Bosons with three-body repulsion on the kagome lattice at fixed chemical potential: moment bootstrap

Each site of the infinite kagome lattice (corner-sharing triangles) holds any number of bosons, n = b†b. A site has 4 neighbours.
H = −Σ_⟨ij⟩ (b_i†b_j + h.c.) + 10 Σ n_i(n_i − 1) + (10/3) Σ n_i(n_i − 1)(n_i − 2) − Σ n_i.
Bound e, the lowest energy per site over all particle numbers.

Bounds and proved ranges are rounded outwards (lower ends down, upper ends up). Gaps come from the rounded bounds.

For a first lower bound, dropping (b_i − b_j)†(b_i − b_j) ≥ 0 from every bond leaves 10n(n − 1) + (10/3)n(n − 1)(n − 2) − 5n on each site. For n = 0, 1, 2, … this convex function starts 0, −5, 10, 65, so e ≥ −5.

Trial states give the upper bounds −1.855 from a mean-field product with ⟨n⟩ = 0.68 and |⟨b⟩| = 0.62; −1.918 from a product of clusters of 3 sites.

The bootstrap works with the moments of a large periodic lattice's ground state, which stays a ground state when averaged over the space group, complex conjugation and the global phase. Let 1 be a neighbour of site 0, and average over the choices. Then
e = −⟨n⟩ + 10⟨b†²b²⟩ + (10/3)⟨b†³b³⟩ − 4⟨b₀†b₁⟩.
Minimizing this under constraints that the ground state obeys gives a lower bound. For any operators O, the matrix ⟨O†O′⟩ is positive (positivity), and ⟨[H, O]⟩ = 0 (stationarity). As no O can lower the energy, the matrix G(O, O′) = ½⟨O†[H, O′] + O′†[H, O]⟩ is positive too (stability). For example,
G(b, b) = ⟨n⟩ − 20⟨b†²b²⟩ − 10⟨b†³b³⟩ + 4⟨b₀†b₁⟩
G(b†, b†) = −1 + 39⟨n⟩ + 50⟨b†²b²⟩ + 10⟨b†³b³⟩ − 4⟨b₀†b₁⟩
G(n, n) = 4⟨b₀†b₁⟩
G(b², b²) = −18⟨b†²b²⟩ − 60⟨b†³b³⟩ − 20⟨b†⁴b⁴⟩ + 8⟨b₀†²b₀b₁⟩
G(b†b², b†b²) = −19⟨b†²b²⟩ − 99⟨b†³b³⟩ − 70⟨b†⁴b⁴⟩ − 10⟨b†⁵b⁵⟩ + 8⟨b₀†²b₀b₁⟩ + 4⟨b₀†³b₀²b₁⟩
G(b†², b†²) = 36 + 432⟨n⟩ + 618⟨b†²b²⟩ + 220⟨b†³b³⟩ + 20⟨b†⁴b⁴⟩ − 16⟨b₀†b₁⟩ − 8⟨b₀†²b₀b₁⟩
G(b, b†b²) = −19⟨b†²b²⟩ − 40⟨b†³b³⟩ − 10⟨b†⁴b⁴⟩ + 4⟨b₀†²b₀b₁⟩

The first rung is positivity for the operators 1, b₀², b₀³, and b, b† and n on site 0 and its 4 neighbours. Later rungs add stationarity and stability, which grow with the moments in use, and these groups of operators with their adjoints (not counting any that the first rung has):
hops (8 operators): b_i†b_j, n_j on bonds at site 0
far (44 operators): b within three steps
two-step (28 operators): b_i†b_k for two-step paths that contain site 0, other than the hops
cubics (42 operators): b_i, n_i b_i, n_i b_j, b_i†b_j² on the hops' bonds
pairs (17 operators): b_i², b_i b_j there
quartics (25 operators): b_i†²b_i², b_i†²b_i b_j, n_i n_j there
integers: ⟨O†(n₀ − m)(n₀ − m − 1)O′⟩ is positive, for m = 0…3 and O of degree 2 or less
Each dual certificate is checked in interval arithmetic. Its residual is controlled by a priori bounds ⟨b†ᵏbᵏ⟩ ≤ 1.3, 0.32, 0.14, 0.066, … for k = 1, 2, …, which follow from G(bᵏ, bᵏ) ≥ 0.

Each row keeps the earlier constraints. Where there was a choice, the first column shows the gap that each candidate would leave, and the best was taken. Gaps to −1.918 are relative to the size of the best trial state's hopping energy, which is 1.59.
gap if added | added | moments | largest matrix | e ≥ | gap | seconds (other candidates excluded)
– | first rung | 9 | 6 | −5.001 | 194% | 0.03
– | stationarity and stability | 18 | 6 | −5.001 | 194% | 0.02
hops 82%, far 194%, two-step 94%, cubics 24%, pairs 194%, quartics 194%, integers 193%* | cubics | 68 | 26 | −2.302 | 24% | 0.05
hops 23%, far 22%, two-step 23%, pairs 21%, quartics 22%, integers 21% | integers | 74 | 26 | −2.248 | 21% | 0.1
hops 21%, far 17%, two-step 21%, pairs 21%, quartics 21% | far | 187 | 48 | −2.188 | 17% | 0.2
hops 17%, two-step 17%, pairs 17%, quartics 17% | quartics | 224 | 48 | −2.184 | 17% | 0.3
hops 15%, two-step 16%, pairs 16% | hops | 285 | 48 | −2.160 | 15% | 0.4
two-step 13%, pairs 15% | two-step | 532 | 67 | −2.125 | 13% | 1
– | pairs | 540 | 67 | −2.119 | 13% | 1
The last rung has 27 stationarity equations. Its gap is 16% without stability, 16% without quartics, 15% without hops, 15% without two-step, 15% without cubics, 15% without far and still 13% without any one of integers, pairs or stationarity. An asterisk means that the solver stalled short of the optimum, and the entry is the best that was certified with those constraints or some of them.

Some optimal moments of the first and last rungs follow. They are uncertified, and quantities at an optimum use their unrounded values. Extremizing a moment on the last rung, with the energy held below the best trial state's, proves a range for it. A dash marks a first-rung moment that isn't in e.
moment | first rung | last rung | proved range
⟨n⟩ | 1.00 | 0.72 | 0.51 to 0.89
⟨b†²b²⟩ | 0.000 | 0.038 | 0.015 to 0.064
⟨b₀†b₁⟩ | 1.00 | 0.45 | 0.35 to 0.47
⟨n₀n₁⟩ | – | 0.47 | 0.20 to 0.77
⟨b†³b³⟩ | 0.0000 | 0.0013 | −0.0001 to 0.0037
The density is strictly between 0 and 1, which excludes a Mott insulator of integer filling. In all, −2.119 ≤ e ≤ −1.918. Fitted to the last rung's moments, the operator A ≈ b₀ + 1.34n₀b₀ − 0.41 Σ_j b_j + 0.24n₀ Σ_j b_j − 0.31 Σ_j n_j b_j has ⟨A†A⟩ = 0.0028 before rounding, against 0.72 for its first term alone, so its square is a nearly tight constraint.

With stationarity, stability, cubics, integers and far added, at other chemical potentials:
coefficient of Σ n | e ≥ | trial state's e | ⟨n⟩
−6 | −6.71 | −6.37 | 0.85 to 1.10
−11 | −11.95 | −11.37 | 0.94 to 1.32